Extending a lower bound as orbitals are added: 4 electrons in 4 orbitals of carbonyl sulfide with its C–S bond stretched to 2.40 Å

Carbonyl sulfide (COS, SMILES O=C=S), with its C–S bond stretched from 1.54 to 2.40 Å. It lies along z. Bond lengths in Å: O–C 1.15. We keep 4 electrons in 4 localized RHF/def2-SVP orbitals, and freeze the other 26. Filled in the mean field: 1 = sp(C), 2 = πx(O–C). Empty: 3 = πx*(O–C), 4 = pz(S).

Let a_p and b_p remove an up and a down electron from orbital p, and E_pq = a_p†a_q + b_p†b_q. Then H = Σ h_pq E_pq + ½ Σ (pq|rs) (E_pq E_rs − δ_qr E_ps) is defined by these rounded integrals, with h_pq = h_qp and (pq|rs) = (qp|rs) = (rs|pq). Any others are set to zero. That can drop small repulsion integrals. With that and the rounding, this H is only a model of the active space. Energies are in millihartree.
h11 = −1977, h22 = −2015, h33 = −1676, h44 = −956, h14 = 219, h23 = 55
(11|11) = 616, (11|22) = 355, (11|33) = 495, (11|44) = 331, (22|22) = 647, (22|33) = 520, (22|44) = 191, (33|33) = 566, (33|44) = 250, (44|44) = 467
(12|12) = 15, (13|13) = 69, (14|14) = 55, (23|23) = 138, (24|24) = 2, (34|34) = 9
(11|14) = −101, (11|23) = −100, (22|14) = −61, (22|23) = 114, (33|14) = −94, (33|23) = −25, (44|14) = 39, (44|23) = −39
(12|13) = −31, (12|24) = −4, (12|34) = 10, (13|24) = 9, (13|34) = −23, (14|23) = 24, (24|34) = −3

We have numbered the empty orbitals roughly in order of falling occupation, from a preliminary diagonalization of the whole active space. We begin with orbitals 1 to 3, dropping every term of H that has another, and then bring back orbital 4. H, E₀, the operators and the sums over orbitals always refer to the orbitals kept so far.

E₀ is the lowest energy of this finite-basis H for 4 electrons with total spin 0. ⟨H⟩ is linear in the moments γ_pq = ⟨E_pq⟩ and Γ(pq|rs) = ⟨E_pq E_rs⟩ − δ_qr γ_ps, the spin-free one- and two-electron reduced density matrices (RDMs). As H is real, we can take the state to be real, with γ_pq = γ_qp and Γ(pq|rs) = Γ(rs|pq) = Γ(qp|sr). Minimizing ⟨H⟩ over all values of the moments that meet a chosen set of necessary conditions is a semidefinite program, and gives a lower bound (the variational 2-RDM method, or bootstrap).

Our operators are the excitations E_pq, the triplet excitations M_pq = √6 b_p†a_q, the singlet pairs S_pq = b_q a_p + b_p a_q, the triplet pairs T_pq = √6 a_q a_p, the hole pairs S† and T†, and c_p = √2 a_p and c†. The square roots only clear fractions. Averaging a state over all directions of its spin leaves γ and Γ unchanged, so we always do so, for trial states too. Then γ and Γ determine the averages of our operators' products. Normal ordering gives
⟨E_pq†E_rs⟩ = δ_pr γ_qs + Γ(qp|rs)
⟨M_pq†M_rs⟩ = 3δ_pr γ_qs − Γ(qp|rs) − 2Γ(qs|rp)
⟨S_pq†S_rs⟩ = Γ(pr|qs) + Γ(ps|qr)
⟨T_pq†T_rs⟩ = Γ(pr|qs) − Γ(ps|qr)
For holes, add 2δ_pq w_rs + 2δ_rs w_pq − δ_ps w_rq − δ_rq w_ps to each Γ(pq|rs), where w = δ − γ.

The N-representability conditions that we impose are:
- Sum rules, two for the number of electrons and one for the total spin: Σ γ_pp = 4, Σ_r Γ(pq|rr) = 3γ_pq and Σ_r Γ(pr|rq) = 0.
- Box bounds: 0 ≤ γ_pp ≤ 2, 0 ≤ Γ(pp|qq) ≤ 4, and any other γ is within ±1 and Γ within ±2.
- ⟨A†A⟩ ≥ 0 for each single operator A above.
- The square O†O has ⟨O†O⟩ ≥ 0 for every real combination O of the operators in a chosen basis, so that their moment matrix ⟨A†B⟩ is positive semidefinite. It has a block for each type of operator, and the constant 1 counts as type E. Complete blocks give the P (S, T), Q (S†, T†) and G (E, M) conditions. With only two holes, as at the start, Q alone would already be exact.

This H is small enough to diagonalize, so we do that first. To make a trial state, we take the main kets of the exact lowest state, and optimize and round their amplitudes. This trial state, which we don't normalize, gives an upper bound. In its kets, pq creates the singlet pair a_p†b_q† + a_q†b_p†, and pp creates a_p†b_p†.
ψ = 100|11 22⟩ − 14|11 33⟩ − 7|22 33⟩ − 3|11 23⟩
Its energy is U ≈ −5354.142, and its correlation energy, counted from its first ket, is 23. The orbitals hold 1.99, 1.96 and 0.05 electrons. By the gap we mean U minus the lower bound, and by a gain or loss a rise or fall of the lower bound. We also solve with complete blocks beforehand, and use that bound and E₀ to judge our progress and decide when to stop.

We start with an empty basis. The bound is then −6879.

At each step we look for single operators or small groups that would rule out the current minimizer, and shortlist them, mainly by cheap estimates that use ψ. We try each candidate by solving again, and keep the one that raises the bound most per operator. Those that we show or work through are picked afterwards: the winner, and a sample that favours large gains and violations. Choices are made before rounding, and ties or very near ties are broken arbitrarily. Gains, losses and computed bounds follow from the rounded gaps, so a very small gain or loss shows as zero. Moments, matrix entries, weights and other diagnostics are each rounded from unrounded values, so they can disagree in the last digits, or show as zero when small. Numbers are computed in floating point unless they are called proved. Proved bounds are rounded outwards, and the windows between them come from the printed numbers, as do percentages. By the minimizer we mean the optimal moments, taken near their analytic centre if they aren't unique.

In tables, O combines the new operators, and perhaps some already in the basis, so that its square has a negative average at the minimizer.

Steps 1 to 6, showing only what we keep:
step | gap | add | O | ⟨O†O⟩ | in ψ | gain
1 | 1525 | M11, M22, M23 | M23 + 0.7 M11 − 0.7 M22 | −17 | 0.1 | 980
2 | 545 | M32 | M23 − 0.6 M32 | −5.0 | 1.2 | 257
3 | 287.8 | E13, E21, E31 | E13 − 0.8 E21 + 0.5 E31 | −4.7 | 0.35 | 241.4
4 | 46.4 | E12 | E12 + E21 | −3.6 | 0.09 | 31.7
5 | 14.69 | S11†, S33† | S11† + 0.2 S33† | −0.19 | 0.066 | 13.70
6 | 0.993 | S22† | S22† + 0.8 S11† + 0.2 S33† | −0.074 | 0.0001 | 0.700

With 11 operators added, the gap is 0.293. We stop here, and accept this gap against the 0.043 that complete blocks would leave. We try removing each operator in turn, but drop none.

The sum-of-squares certificate for the conditions that we chose, rounded to rational numbers and verified in exact arithmetic, proves E₀ ≥ −5354.435.

With the trial state, we have proved −5354.435 ≤ E₀ ≤ −5354.141, a window of 0.294, or 1.3% of ψ's correlation energy. Our earlier diagonalization gave E₀ ≈ −5354.184, so the lower bound is off by 0.251 and the upper by 0.043.

Now bring back orbital 4, pz(S). That can lower E₀, so the last lower bound need not hold.

As before, we first diagonalize H, solve with complete blocks, and make a trial state:
ψ = 200|11 22⟩ − 27|11 33⟩ − 13|22 33⟩ − 9|22 44⟩ − 6|11 23⟩ + 4|12 34⟩ + 4|14 22⟩ − 2|14 23⟩ − 2|14 33⟩ + 2|33 44⟩
Its energy is U ≈ −5358.762, and its correlation energy, counted from its first ket, is 28. The orbitals hold 1.98, 1.96, 0.05 and 0.01 electrons.

With the basis that we have, the bound is −6836.

No operator in the basis acts on the new orbital yet. So for as long as box bounds account for over 30% of the gap, we try whole classes of operators that do, and keep the class that gains most per operator if it closes at least a fifth of the gap. The gap is 1477.
The off-diagonal moments that lower the minimizer's energy most, relative to ψ, are Γ(11|23) = 2 (−0.10 in ψ; coefficient −200 in ⟨H⟩, counting every term with this moment), Γ(11|14) = 2 (0.04 in ψ; coefficient −202 in ⟨H⟩) and Γ(14|33) = 2 (0.01 in ψ; coefficient −188 in ⟨H⟩).
add | gain
E14, E24, E34 | 353
E14, E24, E34, E41, E42, E43, E44 | 903
E41, E42, E43 | 330
M14, M24, M34 | 222
M14, M24, M34, M41, M42, M43, M44 | 902
M41, M42, M43 | 144
S14, S24, S34, S44 | 560
S14†, S24†, S34†, S44† | 467
T14, T24, T34 | 44
T14†, T24†, T34† | 2
We keep S14, S24, S34 and S44.

The dual solution is a certificate: it writes ⟨H⟩ as the bound plus nonnegative terms, such as weighted squares. A term's slack is its value in ψ, so the slacks add up to the gap and show where the bound, or ψ, falls short. In a tight certificate, an operator's square can therefore have a large weight only if the operator nearly annihilates ψ. A certificate's split into squares isn't unique, so squares that we quote in different places can come from different splits.

The gap is 917.
Slack in each block or other part of the certificate, leaving out any that rounds to zero: box bounds 851, single operators 4, E 4, M 32, S 1, S† 25.
Terms with most slack, taking at most one from each block: 55(2 + Γ(14|14)) has 105; 48(2 + Γ(14|32)) has 97.
Off the diagonal, the energy is lowered most by Γ(11|23) = 2 (−0.10 in ψ; coefficient −200 in ⟨H⟩), Γ(11|14) = 2 (0.04 in ψ; coefficient −202 in ⟨H⟩) and Γ(14|33) = 2 (0.01 in ψ; coefficient −188 in ⟨H⟩).
add | gain
E14, E24, E34 | 329
E14, E24, E34, E41, E42, E43, E44 | 478
E41, E42, E43 | 292
M14, M24, M34 | 202
M14, M24, M34, M41, M42, M43, M44 | 414
M41, M42, M43 | 143
S14†, S24†, S34†, S44† | 243
T14, T24, T34 | 89
T14†, T24†, T34† | 8
We keep E14, E24 and E34.

The gap is 588.
Slack by part: box bounds 527, single operators 6, E 6, M 21, S 1, S† 27.
Terms with most slack: 55(2 + Γ(14|14)) has 105; 48(2 + Γ(14|32)) has 97; 48(2 + Γ(14|23)) has 92.
Off the diagonal, the energy is lowered most by Γ(11|23) = 2 (−0.10 in ψ; coefficient −200 in ⟨H⟩), Γ(11|14) = 2 (0.04 in ψ; coefficient −202 in ⟨H⟩), Γ(14|33) = 2 (0.01 in ψ; coefficient −188 in ⟨H⟩) and Γ(14|14) = −2 (−0.09 in ψ; coefficient 55 in ⟨H⟩).
add | gain
E41, E42, E43 | 147
E41, E42, E43, E44 | 149
M14, M24, M34 | 152
M14, M24, M34, M41, M42, M43, M44 | 290
M41, M42, M43 | 58
S14†, S24†, S34†, S44† | 190
T14, T24, T34 | 58
T14†, T24†, T34† | 8
We keep M14, M24 and M34.

The gap is 436.
Off the diagonal, the energy is lowered most by Γ(14|33) = 2 (0.01 in ψ; coefficient −188 in ⟨H⟩), Γ(11|23) = 1.51 (−0.10 in ψ; coefficient −200 in ⟨H⟩), Γ(11|14) = 1.30 (0.04 in ψ; coefficient −202 in ⟨H⟩) and Γ(14|14) = −2 (−0.09 in ψ; coefficient 55 in ⟨H⟩).
add | gain
E41, E42, E43 | 133
E41, E42, E43, E44 | 133
M41, M42, M43 | 129
M41, M42, M43, M44 | 138
S14†, S24†, S34†, S44† | 169
T14, T24, T34 | 10
T14†, T24†, T34† | 0
We keep E41, E42 and E43.

The gap is 303.
add | gain
E44 | 0
M41, M42, M43 | 34
M41, M42, M43, M44 | 69
S14†, S24†, S34†, S44† | 71
T14, T24, T34 | 0
T14†, T24†, T34† | 0
We keep S14†, S24†, S34† and S44†.

The gap is 232.2.
Terms with most slack: the square of M23 − 0.81 M14 + 0.57 M11 + 0.44 M32 + … with weight 43 has 76; the square of S22† + 0.44 S33† + 0.4 S11† − 0.29 S14† + … with weight 120 has 38.
add | gain
E44 | 0.0
M41, M42, M43 | 14.2
M41, M42, M43, M44 | 57.4
T14, T24, T34 | 0.0
T14†, T24†, T34† | 0.0
We keep M41, M42, M43 and M44.

If a square averages to −v at the minimizer, forcing it up to zero should raise the bound by about kv²/2, where k is its stiffness. A new operator often gains more than that, since it allows other squares too. One extra solve gives the stiffness of every square: 1/k = gᵀ(∇²Φ)⁻¹g, where g is the gradient of that average with respect to the independent moments, and Φ = −μ Σ log det is the interior-point solver's barrier, summed over the blocks and scalar inequalities, at the central path's point with μ = gap/200.

Step 1. The gap is 174.8. We try 23 candidates, and show 11.
(a) The minimizer has Γ(14|23) = −2 (−0.08 in ψ; coefficient 48 in ⟨H⟩) and Γ(11|22) = 2.50 (3.89 in ψ). For A = S12† and B = S34†,
⟨A†A⟩ = 2 − γ11 − γ22 + Γ(11|22) + Γ(12|21) = 0.71
⟨A†B⟩ = Γ(13|24) + Γ(14|23) = −1.77, ⟨B†B⟩ = 2 − γ33 − γ44 + Γ(33|44) + Γ(34|43) = 1.71
So O = A + 0.8B has ⟨O†O⟩ = −1.0, against 1.1 in ψ.
Adding S12† would give the enlarged matrix the lowest eigenvalue −1.1, whose eigenvector's square has stiffness 120, which suggests a gain of 73. It gains 46.8.
(b) The minimizer has Γ(14|23) = −2 (−0.08 in ψ; coefficient 48 in ⟨H⟩) and Γ(14|32) = −1.59 (0.01 in ψ; coefficient 48 in ⟨H⟩). For A = E14, B = E23, C = E32 and D = E22,
⟨A†A⟩ = γ44 + Γ(14|41) = 0.54
⟨A†B⟩ = Γ(14|32) = −1.59, ⟨B†B⟩ = γ33 + Γ(23|32) = 0.58
⟨A†C⟩ = Γ(14|23) = −2, ⟨B†C⟩ = Γ(23|23) = −0.32, ⟨C†C⟩ = γ22 + Γ(23|32) = 1.42
⟨A†D⟩ = Γ(14|22) = −1.47, ⟨B†D⟩ = γ23 + Γ(22|23) = −0.48, ⟨C†D⟩ = Γ(22|23) = −0.49, ⟨D†D⟩ = γ22 + Γ(22|22) = 2.38
So O = A + 0.7B + 0.6C + 0.4D has ⟨O†O⟩ = −4.9, against 1.0 in ψ.
Adding E22, E23 and E32 would give eigenvalue −3.6 and stiffness 28, so we expect 181, except that a gain can't exceed the gap. They gain 119.7, and separately they gain 9.1, 87.2 and 50.1.
(c) The minimizer has Γ(14|33) = 1.56 (0.01 in ψ; coefficient −188 in ⟨H⟩), γ33 = 0.58, Γ(11|33) = 0.83, Γ(13|31) = −0.16, Γ(13|34) = −0.28, Γ(33|44) = 0.78 and Γ(34|43) = 0.04. For O = M13 + M43,
⟨O†O⟩ = [3γ33 − 2Γ(11|33) − Γ(13|31)] + [3γ33 − 2Γ(33|44) − Γ(34|43)] − 2[Γ(13|34) + 2Γ(14|33)] = 0.24 + 0.14 − 5.68 = −5.30, against 0.14 in ψ.
Adding M13 would give eigenvalue −4.0 and stiffness 18, so we expect 144. It gains 99.7.
Gains from other candidates: E23 → 87.2; M12 → 81.9; M31 → 92.6; S13 → 69.6; S23 → 6.7; S13† → 45.2; S23† → 97.8; T12, T13 and T34 → 60.4.
We keep M13, which moves an electron from πx*(O–C) to sp(C) and flips its spin. Since M13 puts an electron into the nearly full sp(C), it nearly annihilates ψ, and its square averages to only 0.031 there. The new certificate has M13 in the square of M13 + 0.6 M43 − 0.37 M42 − 0.13 M24 + …, with weight 35, and its cross terms with M13 supply −84 of the coefficient −188 of Γ(14|33) in ⟨H⟩.

Step 2. The gap is 75.1. We try 23 candidates, and show 8.
Terms with most slack: the square of M13 + 0.61 M43 − 0.38 M42 − 0.07 M24 + … with weight 34 has 28; the square of S22† + 0.53 S11† − 0.4 S14† + 0.38 S33† + … with weight 89 has 16; the square of E34 − 0.93 E21 + 0.76 E13 − 0.55 E24 + … with weight 41 has 6.
add | lowest eigenvector of the enlarged matrix | eigenvalue −v | eigenvector's square in ψ | k | kv²/2 | gain
E23 | 0.7 E23 + 0.6 E14 + 0.3 E41 | −1.0 | 0.19 | 53 | 27 | 34.8
E32 | 0.8 E14 + 0.5 E32 + 0.3 E41 | −0.63 | 0.64 | 97 | 19 | 19.3
E33 | 0.9 E14 − 0.3 E33 + 0.3 E41 | −0.065 | 0.10 | 280 | 0.6 | 1.2
M12 | 0.7 M12 − 0.5 M43 + 0.4 M13 − 0.2 M34 + … | −1.8 | 0.15 | 16 | 26 | 43.8
M21 | 0.7 M21 − 0.6 M34 + 0.4 M13 − 0.2 M24 + … | −1.7 | 0.17 | 15 | 22 | 31.7
M31 | 0.8 M24 + 0.4 M43 − 0.3 M31 + 0.2 M13 + … | −0.41 | 0.46 | 85 | 7.1 | 8.2
S23† | 0.7 S23† − 0.5 S11† + 0.5 S22† + 0.1 S14† + … | −1.0 | 0.04 | 59 | 30 | 50.3
T13, T24 | 0.8 T24 − 0.7 T13 | −0.85 | 0.090 | 25 | 9.0 | 12.4
We keep S23†, which puts a singlet pair into πx(O–C) and πx*(O–C). Since S23† puts an electron into the nearly full πx(O–C), it nearly annihilates ψ, and its square averages to only 0.0066 there. The new certificate has S23† in the square of S23† + 0.77 S22† − 0.12 S11† + 0.07 S33† + …, with weight 161.

Step 3. The gap is 24.82. We try 18 candidates.
Slack by part: E 4.6, M 14.5, S 0.3, S† 5.4.
Terms with most slack: the square of M13 + 0.27 M43 − 0.17 M42 + 0.1 M34 + … with weight 77 has 12; the square of S11† − 0.34 S23† + 0.22 S22† + 0.17 S33† + … with weight 87 has 5.
Off the diagonal, the energy is lowered most by Γ(14|23) = −0.54 (−0.08 in ψ; coefficient 48 in ⟨H⟩), Γ(11|14) = 0.12 (0.04 in ψ; coefficient −202 in ⟨H⟩) and Γ(14|22) = 0.18 (0.08 in ψ; coefficient −122 in ⟨H⟩).
As a check, we then solve for each operator not yet in block E, with these gains: the constant → 0.00; E11 → 0.00; E22 → 0.00; E23 → 11.95; E32 → 5.34; E33 → 0.00; E44 → 0.00.
And for each not yet in block M: M12 → 3.74; M21 → 5.98; M31 → 6.07; M33 → 0.00.
And for each not yet in block S: S11 → 1.87; S12 → 0.11; S13 → 4.44; S22 → 0.07; S23 → 0.06; S33 → 0.01.
And for each not yet in block S†: S12† → 3.33; S13† → 4.78.
The best of these is also the best of our candidates. We keep E23, which moves an electron from πx*(O–C) to πx(O–C). The new certificate has E23 in the square of E23 + 0.66 E14 + 0.22 E41, with weight 59, and its cross terms with E23 supply 26 of the coefficient 48 of Γ(14|23) in ⟨H⟩.

Step 4. The gap is 12.87. We try 20 candidates, and show 7.
Slack by part: single operators 0.1, E 6.9, M 4.4, S 0.4, S† 1.1.
Off the diagonal, the energy is lowered most by Γ(14|23) = −0.33 (−0.08 in ψ; coefficient 48 in ⟨H⟩), Γ(22|23) = −0.10 (−0.06 in ψ; coefficient 228 in ⟨H⟩), Γ(23|23) = −0.32 (−0.26 in ψ; coefficient 138 in ⟨H⟩) and Γ(14|33) = 0.035 (0.007 in ψ; coefficient −188 in ⟨H⟩).
add | eigenvector | −v | in ψ | k | kv²/2 | gain
E32 | 0.7 E23 + 0.6 E14 + 0.2 E32 + 0.2 E41 | −0.10 | 0.042 | 2100 | 11 | 6.54
M12 | 0.6 M13 − 0.6 M34 + 0.4 M12 + 0.3 M43 + … | −0.0068 | 0.038 | 1700 | 0.04 | 0.13
M21 | 0.8 M13 + 0.5 M43 − 0.2 M21 − 0.2 M34 + … | −0.0045 | 0.058 | 5200 | 0.05 | 0.11
M31 | 0.8 M13 + 0.5 M24 + 0.3 M43 − 0.1 M31 + … | −0.046 | 0.038 | 650 | 0.69 | 0.86
S11 | 0.9 S44 + 0.4 S14 + 0.07 S11 | −0.012 | 0.0051 | 3200 | 0.23 | 0.48
S11, S23, S33 | 0.8 S44 − 0.4 S23 + 0.3 S33 + 0.1 S14 + … | −0.024 | 0.011 | 1200 | 0.35 | 0.64
S12†, S13† | 0.8 S12† − 0.6 S13† + 0.1 S34† + … | −0.013 | 0.011 | 3800 | 0.32 | 0.54
We keep E32, which moves an electron from πx(O–C) to πx*(O–C). To see why E23 and E32 go together, note that E23|11 33⟩ = E32|11 22⟩. These kets have amplitudes −27 and 200 in ψ, so they cancel in E23 + 0.14 E32. Its square averages to 0.0070 in ψ, against 0.043 for E23 alone. The new certificate has E32 in the square of E23 + 0.54 E14 + 0.19 E32 + 0.13 E41, with weight 72, and its cross terms with E32 supply 27 of the coefficient 138 of Γ(23|23) in ⟨H⟩.

Step 5. The gap is 6.33. We try 22 candidates, and show 10.
Slack by part: single operators 0.1, E 1.8, M 3.0, S 0.4, S† 1.0.
Terms with most slack: the square of M13 + 0.7 M43 − 0.41 M34 − 0.15 M24 + … with weight 20 has 1.7; the square of E23 + 0.54 E14 + 0.19 E32 + 0.13 E41 with weight 72 has 1.0.
(a) The minimizer has Γ(14|22) = 0.01 (0.08 in ψ; coefficient −122 in ⟨H⟩) and Γ(33|44) = 0.04 (0.00 in ψ). For A = M34, B = M21 and C = M24,
⟨A†A⟩ = 3γ44 − 2Γ(33|44) − Γ(34|43) = 0.003
⟨A†B⟩ = −Γ(12|34) − 2Γ(14|32) = −0.049, ⟨B†B⟩ = 3γ11 − 2Γ(11|22) − Γ(12|21) = 0.11
⟨A†C⟩ = −2Γ(23|44) − Γ(24|43) = 0.005, ⟨B†C⟩ = 3γ14 − Γ(12|24) − 2Γ(14|22) = 0.052, ⟨C†C⟩ = 3γ44 − 2Γ(22|44) − Γ(24|42) = 0.03
So O = A + 0.6B − 0.6C has ⟨O†O⟩ = −0.049, against 0.037 in ψ.
Adding M21 would give eigenvalue −0.033 and stiffness 840, so we expect 0.46. It gains 0.69.
(b) The minimizer has Γ(14|33) = 0.031 (0.007 in ψ; coefficient −188 in ⟨H⟩) and Γ(33|44) = 0.04 (0.00 in ψ). For A = M13, B = M43 and C = M31,
⟨A†A⟩ = 3γ33 − 2Γ(11|33) − Γ(13|31) = 0.057
⟨A†B⟩ = −Γ(13|34) − 2Γ(14|33) = −0.063, ⟨B†B⟩ = 3γ33 − 2Γ(33|44) − Γ(34|43) = 0.08
⟨A†C⟩ = −3Γ(13|13) = 0.49, ⟨B†C⟩ = −3Γ(13|43) = 0.00, ⟨C†C⟩ = 3γ11 − 2Γ(11|33) − Γ(13|31) = 5.79
So O = A + 0.6B − 0.1C has ⟨O†O⟩ = −0.030, against 0.047 in ψ.
Adding M31 would give eigenvalue −0.037 and stiffness 900, so we expect 0.62. It gains 0.69.
(c) The minimizer has Γ(14|14) = −0.164 (−0.09 in ψ; coefficient 55 in ⟨H⟩), Γ(11|11) = 1.96 and Γ(44|44) = 0.004. For O = S44 + 0.1 S11,
⟨O†O⟩ = 2Γ(44|44) + 0.02Γ(11|11) + 0.4Γ(14|14) = 0.0080 + 0.0392 − 0.0656 = −0.0184, against 0.012 in ψ.
Adding S11 would give eigenvalue −0.020 and stiffness 2300, so we expect 0.46. It gains 0.80.
Gains from other candidates: the constant → 0.45; E11 → 0.37; E22 → 0.55; E33 → 0.08; E33 and E44 → 0.48; M12 → 0.57; S12† and S13† → 0.56.
We keep S11, which takes a singlet pair from sp(C). Note that S44|22 44⟩ = S11|11 22⟩. These kets have amplitudes −9 and 200 in ψ, so they cancel in S44 + 0.045 S11. Its square averages to 0.000074 in ψ, against 0.0083 for S44 alone. The new certificate has S11 in the square of S44 + 0.87 S14 + 0.04 S11, with weight 77, and its cross terms with S11 supply 12 of the coefficient 55 of Γ(14|14) in ⟨H⟩.

Step 6. The gap is 5.53. We try 22 candidates, and show 10.
add | eigenvector | −v | in ψ | k | kv²/2 | gain
E33, E44 | 0.8 E14 + 0.4 E44 − 0.4 E33 + 0.2 E23 + … | −0.012 | 0.015 | 6700 | 0.48 | 0.55
M12 | 0.6 M12 + 0.6 M13 + 0.5 M43 + … | −0.040 | 0.050 | 610 | 0.49 | 0.90
M12, M21 | 0.6 M12 + 0.5 M21 + 0.4 M34 − 0.3 M24 + … | −0.063 | 0.016 | 500 | 1.0 | 1.75
M12, M21, M31 | 0.6 M12 + 0.6 M13 + 0.4 M43 + 0.3 M21 + … | −0.074 | 0.017 | 600 | 1.6 | 2.65
M12, M31 | 0.7 M13 + 0.5 M12 + 0.5 M43 + 0.2 M24 + … | −0.066 | 0.029 | 660 | 1.4 | 2.02
M21 | 0.7 M34 − 0.5 M24 + 0.5 M21 − 0.1 M43 + … | −0.042 | 0.026 | 780 | 0.69 | 0.94
M31 | 0.8 M13 + 0.4 M43 + 0.3 M24 − 0.1 M31 + … | −0.040 | 0.024 | 980 | 0.78 | 0.96
S13 | 0.7 S13 − 0.6 S34 − 0.5 S24 | −0.0052 | 0.017 | 1900 | 0.03 | 0.03
S22, S33 | 0.8 S33 + 0.5 S44 − 0.2 S14 + 0.1 S22 + … | −0.034 | 0.0042 | 1100 | 0.64 | 0.96
S12†, S13† | 0.7 S12† − 0.6 S13† + 0.4 S24† + 0.04 S34† | −0.019 | 0.0095 | 4000 | 0.72 | 0.76
We keep M12 and M31. Note that M13|22 33⟩ = −M31|11 22⟩. These kets have amplitudes −13 and 200 in ψ, so they cancel in M13 − 0.065 M31. Its square averages to 0.0065 in ψ, against 0.031 for M13 alone. The new certificate has M31 in the square of M13 + 0.51 M12 + 0.38 M43 − 0.09 M31 + …, with weight 41, and its cross terms with M31 supply 21 of the coefficient 69 of Γ(13|13) in ⟨H⟩.

Step 7. The gap is 3.51. We try 17 candidates, and show 9.
add | eigenvector | −v | in ψ | k | kv²/2 | gain
E22 | 0.9 E23 + 0.3 E14 + 0.1 E32 + 0.03 E22 + … | −0.0028 | 0.0028 | 44000 | 0.17 | 0.26
E22, E33, E44 | 0.8 E23 + 0.4 E14 + 0.3 E44 − 0.2 E33 + … | −0.0054 | 0.0048 | 11000 | 0.16 | 0.41
E33 | 0.8 E23 + 0.6 E14 + 0.1 E32 − 0.1 E33 + … | −0.0012 | 0.0034 | 78000 | 0.06 | 0.10
M21 | 0.7 M12 + 0.5 M21 + 0.4 M34 + 0.3 M13 + … | −0.019 | 0.0093 | 2300 | 0.42 | 0.63
S22, S33 | 0.9 S33 + 0.5 S44 + 0.1 S22 + 0.1 S11 + … | −0.025 | 0.0033 | 1200 | 0.38 | 1.09
S23 | 0.8 S44 + 0.5 S23 + 0.5 S14 + 0.04 S11 | −0.0062 | 0.0025 | 2100 | 0.04 | 0.10
S12†, S13† | 0.9 S13† − 0.4 S12† − 0.05 S24† + … | −0.0010 | 0.0037 | 14000 | 0.01 | 0.01
T14, T23 | 0.9 T14 + 0.5 T23 | −0.0079 | 0.0017 | 12000 | 0.37 | 0.46
T14†, T23† | 0.9 T23† + 0.5 T14† | −0.0079 | 0.0017 | 12000 | 0.37 | 0.46
We keep M21, which moves an electron from sp(C) to πx(O–C) and flips its spin. The new certificate has M21 in the square of M13 + 0.97 M12 + 0.57 M21 + 0.31 M43 + …, with weight 26.

Step 8. The gap is 2.875. We try 13 candidates, and show 10.
Slack by part: single operators 0.14, E 1.13, M 0.97, S 0.37, S† 0.27.
Terms with most slack: the square of E12 + 0.42 E43 − 0.35 E21 + 0.1 E34 + … with weight 104 has 0.7; the square of M13 + 0.77 M12 + 0.39 M21 + 0.36 M43 + … with weight 35 has 0.6.
(a) The minimizer has Γ(14|41) = 0.0044 (0.0014 in ψ; coefficient 55 in ⟨H⟩) and Γ(22|33) = 0.013 (0.021 in ψ). For A = T14 and B = T23,
⟨A†A⟩ = Γ(11|44) − Γ(14|41) = 0
⟨A†B⟩ = Γ(12|43) − Γ(13|42) = −0.0073, ⟨B†B⟩ = Γ(22|33) − Γ(23|32) = 0.012
So O = A + 0.5B has ⟨O†O⟩ = −0.0043, against 0.0015 in ψ.
Adding T14 and T23 would give eigenvalue −0.0034 and stiffness 20000, so we expect 0.12. They gain 0.189.
(b) The minimizer has Γ(34|34) = −0.006 (0.006 in ψ; coefficient 9 in ⟨H⟩), Γ(14|14) = −0.14 (−0.09 in ψ; coefficient 55 in ⟨H⟩), Γ(11|11) = 1.97, Γ(12|12) = 0.02, Γ(13|13) = −0.141, Γ(22|22) = 1.95, Γ(23|23) = −0.274, Γ(24|24) = 0.04, Γ(33|33) = 0.040 and Γ(44|44) = 0.010. For O = S33 + 0.7 S44 + 0.1 S11 + 0.1 S22,
⟨O†O⟩ = 2Γ(33|33) + 0.98Γ(44|44) + 0.02Γ(11|11) + 0.02Γ(22|22) + 2.8Γ(34|34) + 0.4Γ(13|13) + 0.4Γ(23|23) + 0.28Γ(14|14) + 0.28Γ(24|24) + 0.04Γ(12|12) = 0.168 (diagonal) − 0.210 (cross terms) = −0.042, against 0.0061 in ψ.
Adding S22 and S33 would give eigenvalue −0.030 and stiffness 1000, so we expect 0.45. They gain 0.973, and separately they gain 0.146 and 0.404.
(c) The minimizer has γ44 = 0.020 (0.008 in ψ) and Γ(22|33) = 0.013 (0.021 in ψ). For A = T23† and B = T14†,
⟨A†A⟩ = 6 − 3γ22 − 3γ33 + Γ(22|33) − Γ(23|32) = 0
⟨A†B⟩ = Γ(12|43) − Γ(13|42) = −0.0073, ⟨B†B⟩ = 6 − 3γ11 − 3γ44 + Γ(11|44) − Γ(14|41) = 0.012
So O = A + 0.5B has ⟨O†O⟩ = −0.0043, against 0.0015 in ψ.
Adding T14† and T23† would give eigenvalue −0.0034 and stiffness 20000, so we expect 0.12. They gain 0.189.
Gains from other candidates: the constant → 0.147; E11 → 0.150; E22 → 0.213; E22 and E33 → 0.358; E33 → 0.163; S22 → 0.146; S33 → 0.404.
We keep S22 and S33. Note that S33|11 33⟩ = S22|11 22⟩. These kets have amplitudes −27 and 200 in ψ, so they cancel in S33 + 0.14 S22. Its square averages to 0.017 in ψ, against 0.088 for S33 alone. The new certificate has S22 in the square of S33 − 0.32 S14 + 0.14 S22 + 0.07 S11 + …, with weight 86, and its cross terms with S22 supply 49 of the coefficient 138 of Γ(23|23) in ⟨H⟩.

With 31 operators added, the gap is 1.902. We stop here, and accept this gap against the 1.364 that complete blocks would leave. We try removing each operator in turn, and drop 10 that add little. We keep these, with a gap of 1.985:
Block E: E12, E13, E14, E21, E23, E24, E32, E34, E41
Block M: all but M24, M33, M34 and M42
Block S: S11, S14, S22, S33, S44
Block S†: all but S12†, S13†, S24† and S34†

The sum-of-squares certificate for the conditions that we chose, rounded to rational numbers and verified in exact arithmetic, proves E₀ ≥ −5360.748. These are some of its main squares:
weight | operator | slack
120 | S23† + 0.53 S22† + 0.3 S14† − 0.19 S11† + … | 0.15
87 | S33 − 0.45 S14 + 0.14 S22 + 0.07 S11 | 0.15
66 | E23 + 0.94 E14 + 0.2 E32 + 0.11 E41 | 0.32
44 | S22† + 0.92 S11† − 0.44 S14† + 0.2 S33† + … | 0.06
24 | M14 + 0.94 M23 − 0.39 M44 − 0.27 M22 + … | 0.08
Note that S22†|11 33⟩ = S33†|11 22⟩. These kets have amplitudes −27 and 200 in ψ, so they cancel in S22† + 0.14 S33†. Its square averages to 0.00055 in ψ, against 0.072 for S22† alone.

With the trial state, we have proved −5360.748 ≤ E₀ ≤ −5358.761, a window of 1.987, or 7.1% of ψ's correlation energy. Our earlier diagonalization gave E₀ ≈ −5358.927, so the lower bound is off by 1.821 and the upper by 0.166.

Here is a summary, with the gaps that complete blocks would leave, alone and with the T1 and T2 conditions (⟨O†O + OO†⟩ ≥ 0 for every cubic O):
orbitals | operators kept | gap | with P, Q and G | with T1 and T2 too
3 | 11 | 0.293 | 0.043 | 0.043
4 | 32 | 1.985 | 1.364 | 0.165